Sums of squares for the XZ chain with off-diagonal exchange in a field

Each site n ∈ ℤ has a spin ½, with Pauli matrices Xₙ, Yₙ, Zₙ, and

H = Σₙ [−XₙXₙ₊₁ + 2 (XₙZₙ₊₁ + ZₙXₙ₊₁) + 0.75 ZₙZₙ₊₁ − Zₙ].

Bound the ground-state energy per site, e, by writing H as a constant plus squares.

Bounds are rounded outwards (lower ones down, upper ones up). Gaps come from the printed numbers.

Term by term, e ≥ −6.75. Anticommuting terms do better, with a term shared among its translates where that helps: (−X₁X₂ + 2X₁Z₂ − Z₁)² = 6 and (Z₁X₂ + Z₂X₃ + 0.75Z₂Z₃)² = 2.5625, so e ≥ −√6 − √2.5625 ≥ −4.051.

A square A†A has a nonnegative mean, and a Pauli string's lies in [−1, 1]. Write ≃ for equality once summed over translates.
A = 11 + 2iY₁ − 6iY₂ − 5Z₂ + 6X₁Z₂ + 7X₂Z₃ has A†A = 271 − 60X₁ + 60X₂ − 110Z₂ − 72X₁X₂ + 132X₁Z₂ − 24Y₁Y₂ − 24Z₁Z₂ + 154X₂Z₃ + 84Z₂Z₃ ≃ 271 − 110Z₁ − 72X₁X₂ + 286X₁Z₂ − 24Y₁Y₂ + 60Z₁Z₂.
B = 6 + iY₁ + 3X₂ + 10iY₂ + 8Z₁Z₂ − 6X₂X₃ + 2X₂Z₃ has B†B = 250 + 36X₂ − 60Z₂ − 36X₃ + 12Z₃ + 16X₁Z₂ + 20Y₁Y₂ + 160Z₁X₂ + 96Z₁Z₂ − 72X₂X₃ + 24X₂Z₃ + 120Z₂X₃ − 40Z₂Z₃ ≃ 250 − 48Z₁ − 72X₁X₂ + 40X₁Z₂ + 20Y₁Y₂ + 280Z₁X₂ + 56Z₁Z₂.
The summand of H is then ≃ 0.00597 A†A + 0.00714 B†B − 3.40287 − 0.00058 Z₁ − 0.05608 X₁X₂ + 0.00698 X₁Z₂ + 0.00048 Y₁Y₂ + 0.0008 Z₁X₂ − 0.00804 Z₁Z₂, so e ≥ −3.47583, after subtracting the sizes of the leftover strings.

Matrix-product states of bond dimension χ give e ≤ −3.2527 (χ = 2), −3.2592 (χ = 4) and −3.2593 (χ = 8 to 32). From its unrounded means, the best has ⟨A†A⟩ = 10.6 and ⟨B†B⟩ = 15.3. With their weights these contribute 0.063 + 0.109 = 0.172 to its excess of about 0.217 over −3.47583, and the leftover strings the rest. The best product state found has −2.8931, which puts the correlation energy at about 0.3662. Gaps to −3.2593 below are fractions of that.

A semidefinite program finds the best squares built from all strings, of limited length, in a window of sites, with leftover terms of H bounded by their size:

most factors | most sites spanned | window | strings | e ≥ | gap | time
1 | 1 | 4 | 13 | −4.434 | 321% | 0.02 s
1 | 1 | 12 | 37 | −4.433 | 321% | 0.04 s
2 | 2 | 4 | 40 | −3.338 | 21% | 0.04 s
2 | 2 | 10 | 112 | −3.2650 | 1.6% | 0.4 s
2 | 3 | 6 | 100 | −3.271 | 3.2% | 0.3 s
3 | 3 | 4 | 112 | −3.338 | 21% | 0.2 s
3 | 3 | 6 | 208 | −3.2691 | 2.7% | 3 s
2 | 3 | 10 | 184 | −3.2614 | 0.57% | 3 s

So −3.2614 ≤ e ≤ −3.2593. The lower bound comes from the row (2, 3, 10), by a separate certificate that is not printed. The row (2, 2, 10) falls from −3.2650 to −3.290 when the squares may not use Yₙ anywhere, −3.275 without ZₙZₙ₊₁, −3.274 without XₙXₙ₊₁, −3.274 without Xₙ, −3.272 without Zₙ, −3.2682 without ZₙXₙ₊₁, −3.2682 without XₙZₙ₊₁ and −3.2660 without the identity. Other strings, which it uses no more than these, were not tested.

uncertified mean | best row's optimum | trial state
XₙXₙ₊₁ | 0.422 | 0.424
XₙZₙ₊₁ | −0.594 | −0.593
ZₙXₙ₊₁ | −0.594 | −0.593
ZₙZₙ₊₁ | 0.072 | 0.076
Zₙ | 0.518 | 0.522
YₙYₙ₊₁ | 0.318 | 0.315